Boundary terms in a cluster bound for the spinless t–V model on the two-leg ladder at n = 1/2

Spinless fermions move on an infinite one-dimensional lattice with sites A and B in each cell. Each cell's bonds, with the far end's cell offset in brackets, are of two types:
  α (legs): A–A(1), B–B(1), with t = 1, V = 1
  β (rungs): A–B, with t = 0.5, V = 0.5
Each site has three bonds.

  H = Σ_bonds [−t T_ij + V q_i q_j],

with T_ij = c†_i c_j + h.c. and q_i = n_i − ½. There are n = 1/2 fermions per site, or 1 per cell, and e is the ground-state energy per site.

Take the cluster A0 B0 A1 B1 A2 B2 A3, with sites numbered 1 to 7 in that order. Sites are named by position, so B1 is site B of cell 1. Which equalities between the means of equivalent operators raise its lower bound on e most, once the weights of H's own terms are optimized?

Bounds are rounded outwards (lower ones down, upper ones up). Gaps and percentages come from the printed numbers.

Averaging a ground state over the lattice's symmetries keeps its energy and gives equivalent terms equal means. All sites are equivalent. So if a cluster operator h has the same total coefficient, for each type of term, as one cell of H, then 2e = ⟨h⟩, which is at least the lowest level λ of h over all sectors of particle number. Particle–hole symmetry makes a chemical potential unnecessary. A cluster's means refer to the lowest state of h, or to a mixture if there are several. The cluster has the bonds α 13 24 35 46 57, β 12 34 56. Equal weights give
  h = −0.4(T_13 + T_24 + T_35 + T_46 + T_57) − (1/6)(T_12 + T_34 + T_56) + 0.4(q_1 q_3 + q_2 q_4 + q_3 q_5 + q_4 q_6 + q_5 q_7) + (1/6)(q_1 q_2 + q_3 q_4 + q_5 q_6),
and e ≥ −0.9030. The largest sector has 35 states. Some of the means that should agree are (uncertified)
  T_13 0.866, T_24 0.668, T_35 0.410, T_46 0.714, T_57 0.854;
  q_1 q_3 −0.202, q_2 q_4 −0.141, q_3 q_5 −0.072, q_4 q_6 −0.154, q_5 q_7 −0.196;
  T_12 0.240, T_34 0.013, T_56 0.220;
  q_1 q_2 −0.046, q_3 q_4 −0.020, q_5 q_6 −0.034.
The optimized weights round to
  h = −0.2 T_13 − 0.24 T_24 − 0.85 T_35 − 0.32 T_46 − 0.39 T_57 − 0.07 T_12 − 0.25 T_34 − 0.18 T_56 + 0.49 q_1 q_3 + 0.38 q_2 q_4 + 0.3 q_3 q_5 + 0.14 q_4 q_6 + 0.69 q_5 q_7 − 0.03 q_1 q_2 + 0.32 q_3 q_4 + 0.21 q_5 q_6.
With 0, 1, 2, … fermions the lowest levels are about 0.62, −0.94, −1.53, −1.727, −1.727, −1.53, −0.94, 0.62. The proved minimum gives e ≥ −1.7266/2 = −0.8633.

Upper bounds come from trial states. Uncorrelated sites, filled at random, have energy 0. A Hartree–Fock state in a doubled cell (densities that differ by up to 0.32 on equivalent sites) gives e ≤ −0.7590. Matrix-product states of bond dimension 16, 40 and 100 give e ≤ −0.7670, −0.7692 and −0.7695. A gap is the distance from a lower bound to −0.7695, relative to the energy 0.7695 gained over the uncorrelated sites.

If operators F and G are equivalent in the lattice, a multiple of F − G may be added to h, and the best one forces ⟨F⟩ = ⟨G⟩. For the five types of operator whose means disagree most, among simple ones on up to three orbitals, imposing just the most violated relation gives
  T_47 − T_16, with mean 0.247: e ≥ −0.8492;
  q_6 T_14 − q_7 T_45, with mean 0.075: e ≥ −0.8553;
  q_7 T_14 − q_1 T_67, with mean 0.069: e ≥ −0.8537;
  q_2 q_5 − q_1 q_6, with mean 0.047: e ≥ −0.8602;
  q_1 T_26 − q_2 T_15, with mean 0.020: e ≥ −0.8628.
Each step below makes such trials and keeps the best, reoptimizing all coefficients. An arrow is a translation, and ~ another symmetry.
step | F | G | their sites | ⟨F⟩, ⟨G⟩ before | both after | lower bound | its rise as a share of the starting gap
1 | T_47 | T_16 | B1 A3 ~ A0 B2 | −0.127, −0.374 | −0.025 | −0.8492 | 15%
2 | q_2 T_14 | q_5 T_67 | B0 A0 B1 ~ A2 B2 A3 | 0.018, −0.025 | 0.0002 | −0.8468 | 2.6%
3 | q_6 T_14 | q_2 T_45 | B2 A0 B1 ~ B0 B1 A2 | 0.020, 0.003 | 0.010 | −0.8466 | 0.2%
4 | q_5 T_23 | q_1 T_36 | A2 B0 A1 ~ A0 A1 B2 | 0.015, 0.002 | 0.008 | −0.8464 | 0.2%
5 | q_1 T_26 | q_4 T_37 | A0 B0 B2 ~ B1 A1 A3 | 0.007, −0.002 | 0.001 | −0.8463 | 0.1%
6 | q_3 T_14 | q_1 T_23 | A1 A0 B1 ~ A0 B0 A1 | 0.001, −0.002 | −0.0004 | −0.8463 | 0%

Optimizing the weights of H's terms imposes 12 relations and gives −0.8633. Whole families add to that:
family | more relations | lower bound | share of that gap closed
+ q_k T_ij | 32 | −0.8463 | 18%
+ T_ij | 2 | −0.8491 | 15%
+ q_i q_j | 8 | −0.8583 | 5.3%
+ the families on up to two orbitals together | 10 | −0.8476 | 17%
+ the families on up to three orbitals together | 42 | −0.8463 | 18%
The single families' largest mismatches at the optimized weights are q_6 T_14 0.119 against q_7 T_45 0.044; T_47 −0.127 against T_16 −0.374; q_2 q_5 −0.019 against q_1 q_6 −0.066.
The last row took 0.3 s from a warm start, and the six chosen relations reach 100% of its gain over their starting point.

The gap 0.0768 of the best bound splits among the terms of H by the difference of their uncertified means:
term | coefficient per site | mean in the bound | in the best trial state | part of the gap
T_ij on α bonds | −1 | 0.6912 | 0.6040 | 0.087
q_i q_j on α bonds | 1 | −0.1484 | −0.1239 | 0.025
T_ij on β bonds | −0.25 | 0.0043 | 0.1318 | −0.032
q_i q_j on β bonds | 0.25 | −0.0221 | −0.0351 | −0.003

Result: −0.8463 ≤ e ≤ −0.7695, a gap of 10%. The lower bound comes from step 6, by a separate certificate that is not shown. The best mean-field energy found, −0.7590, is too high by 0.0105 to 0.0873.